Bounds on the strength of the ¹A₁ → ¹B₁ line of HCPH⁺

HCPH⁺ is linear, in the order H–C–P–H′ along z. It has C–H = 1.09 Å, C–P = 1.52 Å and P–H′ = 1.41 Å. Ĥ is the Coulomb Hamiltonian of 8 electrons (14 more are frozen) in 9 orbitals: 6σ² 7σ² 2π⁴ of Hartree–Fock (RHF) in cc-pVDZ, and the 5 virtual combinations closest to the STO-3G space. Its rounded integrals define a finite-basis problem, not the continuum one. Energies are in mEh, with totals counted from E(RHF) = −379.325 Eh. The Fock levels are 6σ −1031 (35% on P), 7σ −915 (38% on C), 2π −662 (55% on P), 8σ −101 (42% on H′), 3π −72 (54% on C), 9σ 294 (45% on H) and 10σ 652 (43% on P). Percentages are uncertified weights of orbitals on atoms and, below, of vectors in excitations i → a of the RHF determinant (only the largest are listed). The active orbitals are then relaxed to minimize the mean energy of the two states below (CASSCF), and keep their names.

ψ₀ is the lowest of 1436 ¹A₁ states and ψ₁ the lowest of 1308 ¹B₁ states (in C₂v), ω above it. In the full point group, either may be one component of a degenerate level. Bound T = |⟨ψ₁|Σx|ψ₀⟩|, with the sum over electrons, in bohr, and this component's oscillator strength f = ⅔ωT² (ω in Eh), given sharp floors under the next level of each symmetry. The trial pairs φ₀, φ₁ start from the determinant with RHF's occupations and its best combination of single excitations (rank 0/1), and are improved by the Ritz method in their Krylov spaces. Bounds are rounded outwards. Widths are taken from the printed bounds; other table entries, intermediate steps and diagnostics use unrounded values.

As an exception, the bounds on f come from the printed ones on T and ω. The sines s₀ and s₁ and the margin e are rounded up, and the percentage after “at least” down.

ψ₁ is 83% 2π → 8σ and 4.1% 2π² → 8σ 3π. The second levels, rounded down and proved by untimed Cholesky factorizations, are β = 141 for ¹A₁ (93% 2π → 3π) and 290 for ¹B₁ (85% 2π² → 8σ 3π). Filling the highest eigenvalues of x in these orbitals, 1.04, 0.29, 0 and 0, with 8 electrons gives ‖Σx‖ ≤ 2.7.

A trial state with mean energy E and spread σ is within an angle tan θ ≤ σ/(β − E) of its target; call the resulting sines s₀ and s₁. Let t = |⟨φ₁|Σx|φ₀⟩|, and let Δ_j = √(‖Σx φ_j‖² − t²) be the size of whatever else the operator makes of φ_j. Splitting each ψ along and across its φ, Cauchy–Schwarz puts T within e = s₁Δ₀ + s₀Δ₁ + s₀s₁‖Σx‖ of t cos θ₀ cos θ₁.

At Krylov 6, tan θ₀ ≤ 27.42/(141 + 120.07) and tan θ₁ ≤ 36.62/(290 − 76.49), so s₀ = 0.105 and s₁ = 0.170. There t = 0.4607, Δ₀ = 1.07 (84% 6σ → 3π and 4.3% 2π → 10σ) and Δ₁ = 1.24 (61% 6σ 2π → 8σ 3π and 14% 2π → 3π). So e = 0.170×1.07 + 0.105×1.24 + 0.105×0.170×2.7 ≈ 0.36, and T lies between 0.9802×0.4607 − e and 0.4607 + e, in [0.09, 0.82]. Temple's corrections σ²/(β − E) are 2.88 and 6.28, which put ω in [190.2, 199.5] about E₁ − E₀ = 196.56.
trial pair | dimensions | ms | t | Δ₀ | Δ₁ | s₀ | s₁ | T | ω | f
rank 0/1 | 1/5 | 0.4 | 0.5395 | 1.11 | 1.36 | 0.945 | 0.978 | [0, 5.5] | [−1545, 1347] | ≤ 28
Krylov 2 | 2/2 | 6 | 0.5115 | 1.07 | 1.30 | 0.629 | 0.734 | [0, 3.4] | [0, 363] | ≤ 2.8
Krylov 4 | 4/4 | 12 | 0.4777 | 1.06 | 1.25 | 0.254 | 0.355 | [0, 1.5] | [169, 217] | [0, 0.33]
Krylov 6 | 6/6 | 19 | 0.4607 | 1.07 | 1.24 | 0.105 | 0.170 | [0.09, 0.82] | [190.2, 199.5] | [0.001, 0.090]
Krylov 8 | 8/8 | 25 | 0.4517 | 1.08 | 1.24 | 0.0494 | 0.0854 | [0.28, 0.62] | [194.5, 196.8] | [0.010, 0.051]
Krylov 12 | 12/12 | 38 | 0.4493 | 1.08 | 1.23 | 0.00680 | 0.0260 | [0.412, 0.487] | [195.74, 195.91] | [0.0221, 0.0310]
Krylov 16 | 16/16 | 51 | 0.4504 | 1.08 | 1.23 | 0.000813 | 0.00416 | [0.444, 0.456] | [195.864, 195.869] | [0.0257, 0.0272]
Krylov 24 | 24/24 | 78 | 0.4507 | 1.08 | 1.23 | 3.27×10⁻⁵ | 0.000140 | [0.45055, 0.45094] | [195.867, 195.868] | [0.026506, 0.026553]

At Krylov 24, 79% of e comes from the upper state's angle alone; the upper state is 215 below its β, and the lower one 262. T's interval, of first order in the errors, is 0.087% of its middle wide, while ω's, of second order, is 0.00051%. This space has no diffuse or outer correlating orbitals, so the real line can lie far from the model's. The starting pair gives f = 0.0400, at least 50% too high.

Varying C–P, with new orbitals, Krylov 24 gives (omitting any geometry where the exact T or ω is too small, or ψ₁ is far from the starting φ₁):
C–P | upper state | s₀ | s₁ | T | ω
1.30 Å | 84% 2π → 8σ | 6.28×10⁻⁶ | 8.41×10⁻⁵ | [0.49097, 0.49118] | [255.992, 255.993]
1.52 Å | 83% 2π → 8σ | 3.27×10⁻⁵ | 0.000140 | [0.45055, 0.45094] | [195.867, 195.868]
1.80 Å | 81% 2π → 8σ | 0.000240 | 0.000918 | [0.3495, 0.3521] | [128.589, 128.590]
2.10 Å | 76% 2π → 8σ and 12% 2π³ → 8σ 3π² | 0.00417 | 0.0110 | [0.144, 0.179] | [68.261, 68.272]

So T falls at each step from 1.30 Å to 2.10 Å. The energy ω falls at each step from 1.30 Å to 2.10 Å.